Hydrogen in a spherical cavity with a harmonic potential and a Robin wall: Temple and Lehmann bounds

In atomic units, H = −½∇² − 1/r + 0.125r² acts in the 3D continuum region r < 3, with ∂ψ/∂r = −ψ at r = 3. Enclose E, the lowest level with ℓ = 0. Levels are counted within that sector.

Bounds, including intermediate ones, are rounded outwards (lower ones down, upper ones up). Gaps and percentages come from the printed numbers.

If E < ρ ≤ E₂, the second level, then (H − E)(H − ρ) ≥ 0. That gives Temple's E ≥ ⟨H⟩ − variance/(ρ − ⟨H⟩) whenever ⟨H⟩ < ρ. A polynomial with one node whose local energy Hψ/ψ is proved to exceed 1.02 shows that E₂ does too. Rounding down, take ρ = 1.

Put r = 3x and write the radial function as f(x). On 0 < x < 1,
  Hf = [−4x f″ − 8f′ − (24 − 81x³)f]/(72x).
The measure is x² dx, and f needs f′(1) = −3f(1). The first three basis functions are
  f₁ = 4 − 3x,  Hf₁ = −1/x + 1 + (9/2)x² − (27/8)x³
  f₂ = 5x − 4x²,  Hf₂ = −(5/9)/x − 1/3 + (4/3)x + (45/8)x³ − (9/2)x⁴
  f₃ = 6x² − 5x³,  Hf₃ = −2 + (4/3)x + (5/3)x² + (27/4)x⁴ − (45/8)x⁵
i, j | ⟨fᵢ, fⱼ⟩ | ⟨fᵢ, Hfⱼ⟩ | ⟨Hfᵢ, Hfⱼ⟩
1, 1 | 17/15 | 109/840 | 1579/3360
1, 2 | 4/5 | 401/1680 | 3709/8064
2, 2 | 13/21 | 599/1890 | 328759/665280
1, 3 | 64/105 | 857/3360 | 4663/11088
2, 3 | 1/2 | 1091/3360 | 1001137/1995840
3, 3 | 53/126 | 1577/4620 | 308807/540540

Alone, f₁ has ⟨H⟩ = 109/952 ≈ 0.114 and variance 0.4015. Subtracting 0.4015/0.886 ≈ 0.453 gives E ≥ −0.339.
The 2×2 secular equation 1564416ε² − 1463456ε − 402553 = 0 has roots −0.22226 and 1.1578 (rounded up), so E ≤ −0.22226. Lehmann's vector, which maximizes the Temple bound, is near
  f = 2f₁ − f₂ = 8 − 11x + 4x²,
  Hf = −(13/9)/x + 7/3 − (4/3)x + 9x² − (99/8)x³ + (9/2)x⁴,
with ⟨H⟩ = −449/7380 ≈ −0.0608 and variance 0.2699. Subtracting 0.2699/1.061 ≈ 0.2544 gives E ≥ −0.316.
The 3×3 secular equation ε³ − 3.88808ε² + 2.11842ε + 0.848606 ≈ 0 has roots −0.26399, 1.0295 and 3.1227 (rounded up), so E ≤ −0.26399. Lehmann's vector is near
  f = 4f₁ − 7f₂ + 3f₃ = 16 − 47x + 46x² − 15x³,
  Hf = −(1/9)/x + 1/3 − (16/3)x + 23x² − (423/8)x³ + (207/4)x⁴ − (135/8)x⁵,
with ⟨H⟩ = −34069/179784 ≈ −0.18950 and variance 0.096633. Subtracting 0.096633/1.1895 ≈ 0.08124 gives E ≥ −0.2708.

More polynomials close the gap, which is given relative to Δ = E₂ − E ≈ 1.29:
functions | Ritz upper | Temple with Ritz's vector | Lehmann lower | gap/Δ | seconds
1 | 0.12 | −0.34 | −0.34 | 0.36 | 0.002
2 | −0.222 | −0.366 | −0.315 | 0.072 | 0.003
3 | −0.2639 | −0.2751 | −0.2707 | 0.0053 | 0.004
4 | −0.265268 | −0.265335 | −0.265298 | 2.3e-5 | 0.005
6 | −0.2652695 | −0.2652776 | −0.2652736 | 3.2e-6 | 0.008
8 | −0.26526973329 | −0.26526973401 | −0.26526973363 | 2.6e-10 | 0.01

At ρ = 1, raising the lower bound from −0.2707 to −0.26526973363 closes 80% of the 3-function gap.

The sector's lowest level of H + g/r is concave in g, with slope ⟨1/r⟩. Local-energy bounds put it above −0.1428 at g = 0.1, above −0.3946 at g = −0.1 and below −0.2652 at g = 0. The two chords give 1.224 ≤ ⟨1/r⟩ ≤ 1.294.